Lowest level of a polyomino of 13 squares with hard, attractive and free walls

· A B C D
E F G H I
J K · L ·
M · · · ·

In the union of these 13 unit squares, a particle has the energy ∫|∇ψ|² + ∮αψ², so that ∂ψ/∂n + αψ = 0 on the boundary. Here α = 0 (free, or Neumann) along the right of DI; α = −2 along the bottom of M and the bottom of L; and α = ∞ (hard, ψ = 0) on every other wall. Bound the lowest eigenvalue λ, in the continuum, and decide its sign. Also bound s = ∫ψ² over the walls with α = −2, for the normalized ground state.

Bounds are rounded outwards (lower ones down, upper ones up). Gaps and the bounds on s come from the printed numbers.

Along a straight run of squares, the energy per unit probability is at least the lowest level of an interval with the same length and end coefficients.

direction | runs | length | α at the ends | level ≥
along x | ABCD | 4 | 0, ∞ | 0.154
along x | EFGHI | 5 | 0, ∞ | 0.098
along x | JK | 2 | ∞, ∞ | 2.467
along x | L, M | 1 | ∞, ∞ | 9.869
along y | AFK | 3 | ∞, ∞ | 1.096
along y | BG, DI | 2 | ∞, ∞ | 2.467
along y | CHL, EJM | 3 | −2, ∞ | −4.000

No square's two runs are cheaper than E's, so slicing gives λ ≥ −3.902.

From above, try a piecewise bilinear ψ with these corner values:

 ·  0  0  0  0  0
 0  0  9 15 19 20
 0  3  0  0  0  0
 0  0  0  0  0  ·
 0  0  ·  ·  ·  ·

Summed over A to M, ∫|∇ψ|² = (324 + 954 + 1774 + 2284 + 36 + 252 + 954 + 1774 + 2284 + 36 + 36 + 0 + 0)/6 = 5354/3 and ∫ψ² = (324 + 1764 + 3484 + 4564 + 36 + 414 + 1764 + 3484 + 4564 + 36 + 36 + 0 + 0)/36 = 10235/18. The integral of ψ² is 0 where α = −2. So λ ≤ 32124/10235 ≤ 3.139.

Hersch's method gives each shared edge its own number p, and adds p∫ψ² over that edge to the energy on one side and −p∫ψ² on the other, which changes nothing in total. Each square then separates into intervals with these Robin coefficients at their ends (α at walls), and λ is at least the lowest square's level. The table gives each interval's two coefficients and its ground state, with rounded constants and coordinates measured within the square, and adds up the exact levels, each rounded down.

square | x ends: ground state | y ends: ground state | level ≥
A | (∞, −0.59): sin(1.06x) | (−0.57, ∞): sin(1.09(1−y)) | 1.133 + 1.184 = 2.317
B | (0.59, −0.16): cos(0.541x − 0.83) | (−0.22, ∞): sin(1.42(1−y)) | 0.292 + 2.007 = 2.299
C | (0.16, −0.02): cos(0.361x − 0.42) | (−0.14, ∞): sin(1.48(1−y)) | 0.130 + 2.179 = 2.309
D | (0.02, 0): cos(0.141(1−x)) | (−0.09, ∞): sin(1.51(1−y)) | 0.019 + 2.284 = 2.303
E | (∞, −1.28): sinh(0.943x) | (0.39, ∞): sin(1.79(1−y)) | −0.889 + 3.189 = 2.300
F | (1.28, −0.07): cos(0.886x − 0.97) | (1.27, 0.57): cos(1.23y − 0.80) | 0.785 + 1.520 = 2.305
G | (0.07, −0.53): cosh(0.764x + 0.092) | (∞, 0.22): sin(1.70y) | −0.584 + 2.888 = 2.304
H | (0.53, 0.3): cos(0.875x − 0.54) | (2.61, 0.14): sin(1.24y + 0.44) | 0.765 + 1.537 = 2.302
I | (−0.3, 0): cosh(0.577(1−x)) | (∞, 0.09): sin(1.63y) | −0.333 + 2.644 = 2.311
J | (∞, −0.38): sin(1.28x) | (2.61, −0.39): sin(0.823y + 0.31) | 1.645 + 0.676 = 2.321
K | (0.38, ∞): sin(1.78(1−x)) | (∞, −1.27): sinh(0.925y) | 3.171 − 0.856 = 2.315
L | (∞, ∞): sin(πx) | (−2, −2.61): cosh(2.75y − 0.92) | 9.869 − 7.558 = 2.311
M | (∞, ∞): sin(πx) | (−2, −2.61): cosh(2.75y − 0.92) | 9.869 − 7.558 = 2.311

Hence λ ≥ 2.299, set by B. Subdividing tightens this. Each row below uses the optimal p on its grid for the lower bound, and Rayleigh–Ritz with piecewise biquadratic functions for the upper one. The best trial state's kinetic energy is 2.44. Graded parts grow as 1:3:5:… from both ends.

parts per side | numbers p | functions | lower | upper | gap/kinetic energy | time
1 | 16 | 38 | 2.306 | 2.466 | 6.6% | 7 ms
2 equal | 84 | 182 | 2.355 | 2.442 | 3.6% | 20 ms
4 graded | 376 | 782 | 2.403 | 2.432 | 1.2% | 40 ms
8 graded | 1584 | 3230 | 2.4212 | 2.4298 | 0.35% | 0.2 s
16 graded | 6496 | 13118 | 2.4270 | 2.4295 | 0.10% | 0.9 s

The attraction is too weak to pull λ below zero, which the printed certificate is the first to prove.

If α = −2 is changed to β, the old ground state shows that the new level is at most 2.4295 + (β + 2)s.

β | lower | upper | hence
−3 | 0.85367 | 0.85452 | s ≤ 1.58
−2.2 | 2.4234 | 2.4276 | s ≤ 0.0305
−1.8 | 2.4265 | 2.4306 | nothing
−1 | 2.4284 | 2.4325 | nothing

The best biquadratic trial state has s = 0.00697, with 99.5% along the bottom of L and 0.5% along the bottom of M.